13 repelling beads joined by 18 springs

Classical beads a to m move in three dimensions. Each of the springs ab, ag, am, bc, bk, cd, de, dl, ef, em, fg, fh, gh, hi, ij, im, jk, jl has the energy r²/2, and each of the 78 pairs of beads adds 1/r², r being their distance. Springs can cross. Enclose the lowest energy E₀.

Bounds are rounded outwards (lower ones down, upper ones up), the best c down, and energies in other dimensions up. Unless stated otherwise, gaps come from the printed bounds.

For any w > 0, 1/r² ≥ m(w) − wr²/2 with m = √(2w), and equality at w = 2/r⁴. Giving each pair a weight w leaves Σ m(w) plus a quadratic form in the positions, with the matrix Ω = L − L(w), where L is the springs' graph Laplacian and L(w) that of the weights. So Ω ⪰ 0 proves E₀ ≥ Σ m(w).

Equal weights. The degrees are 3, 3, 2, 3, 3, 3, 3, 3, 3, 3, 2, 2, 3, and det(λ − L) = λ(λ⁴ − 12λ³ + 47λ² − 66λ + 26)(λ⁴ − 12λ³ + 50λ² − 84λ + 47)². Its lowest nonzero root, 0.6417, must cover the eigenvalue 13w of L(w), so w = 0.04936 (rounded down) and E₀ ≥ 24.50.

Paths. There are 18, 30, 24, 6 pairs at graph distances D = 1, 2, 3, 4. Try w = c/D⁴. By Cauchy–Schwarz a pair's r² is at most D times the sum of r² along a shortest path, so it loads each spring there by c/D³, shared equally among such paths. The loads, divided by c, are
ab de ij: 1 + 4/8 + 7/27 + 2/64 = 1.7905
ag ef hi: 1 + 4/8 + 4/27 + 1/64 = 1.6638
am em im: 1 + 4/8 + 3/27 + 1/64 = 1.6267
bc bk cd dl jk jl: 1 + 3/8 + 4/27 + (3/2)/64 = 1.5466
fg fh gh: 1 + 2/8 + 2/27 + 1/64 = 1.3397
Loads up to 1 keep Ω ⪰ 0, so c ≈ 0.5585. The unrounded c gives m ≈ 1.0569, 0.2642, 0.1174, 0.0661 and E₀ ≥ 30.16. Testing Ω directly allows c = 0.6786, for 33.25.

Free weights. E is convex in the Gram matrix of the beads, so its minimum in 12 dimensions is easy to find, and its unrounded distances give the best w, here rounded down.
pairs | D | r | w | m | r in 3D
ab de ij | 1 | 1.507 | 0.387 | 0.8798 | 1.53
ag ef hi | 1 | 1.462 | 0.437 | 0.9349 | 1.50
am em im | 1 | 1.411 | 0.505 | 1.0050 | 1.33
bc bk cd dl jk jl | 1 | 1.413 | 0.501 | 1.0010 | 1.43
fg fh gh | 1 | 1.301 | 0.697 | 1.1807 | 1.32
ac ak ce el ik il | 2 | 2.393 | 0.0609 | 0.3490 | 2.42
ae ai ei | 2 | 2.178 | 0.0888 | 0.4214 | 2.29
af ah eg eh fi gi | 2 | 2.230 | 0.0808 | 0.4020 | 2.29
bd bj dj | 2 | 2.303 | 0.0711 | 0.3771 | 2.35
bg df hj | 2 | 2.812 | 0.032 | 0.2530 | 2.97
bm dm jm | 2 | 2.206 | 0.0843 | 0.4106 | 1.95
ck cl kl | 2 | 2.253 | 0.0776 | 0.3940 | 2.26
fm gm hm | 2 | 1.868 | 0.164 | 0.5727 | 1.69
ad aj be bi di ej | 3 | 2.699 | 0.0376 | 0.2742 | 2.78
bf bh dg dh fj gj | 3 | 3.302 | 0.0168 | 0.1833 | 3.46
bl cj dk | 3 | 2.680 | 0.0387 | 0.2782 | 2.71
cf cg fl gk hk hl | 3 | 3.443 | 0.0142 | 0.1685 | 3.61
cm km lm | 3 | 2.600 | 0.0437 | 0.2956 | 2.32
al ci ek | 4 | 3.261 | 0.0176 | 0.1876 | 3.32
ch fk gl | 4 | 3.845 | 0.00914 | 0.1352 | 4.00
Ω has the diagonal 1.117, 1.205, 0.583, 1.205, 1.117, 0.74, 0.74, 0.74, 1.117, 1.205, 0.583, 0.583, 0.609, and exact elimination finds only the positive pivots 1.12, 0.869, 0.331, 0.576, 0.661, 0.304, 0.253, 0.05, 0.04, 0.01, 0.002, 0.001. So E₀ ≥ 36.24. Weights of 14 digits (0.01 s) give 36.26, and with the best of 150 descents in 3D,
36.26 ≤ E₀ ≤ 36.43.

Relative to the upper bound, the gap is 33% with equal weights, 17% with paths, 8.7% with the best c and 0.47% with free weights. The relaxed optimum spans 4 dimensions (numerically), with Σx² = 19.8, 8.41, 8.41, 1.28 along its principal axes. The trial has Σx² = 21.8, 8.81, 8.81. Of the gap, from unrounded values, 3.1% is the quadratic form Ω, and the tangents lose 96.9%, led by the rows of bm (23.4%), fm (21.8%) and cm (15.0%). The best energies found in 1D (69.16) and in 2D (40.87) obey the same bound.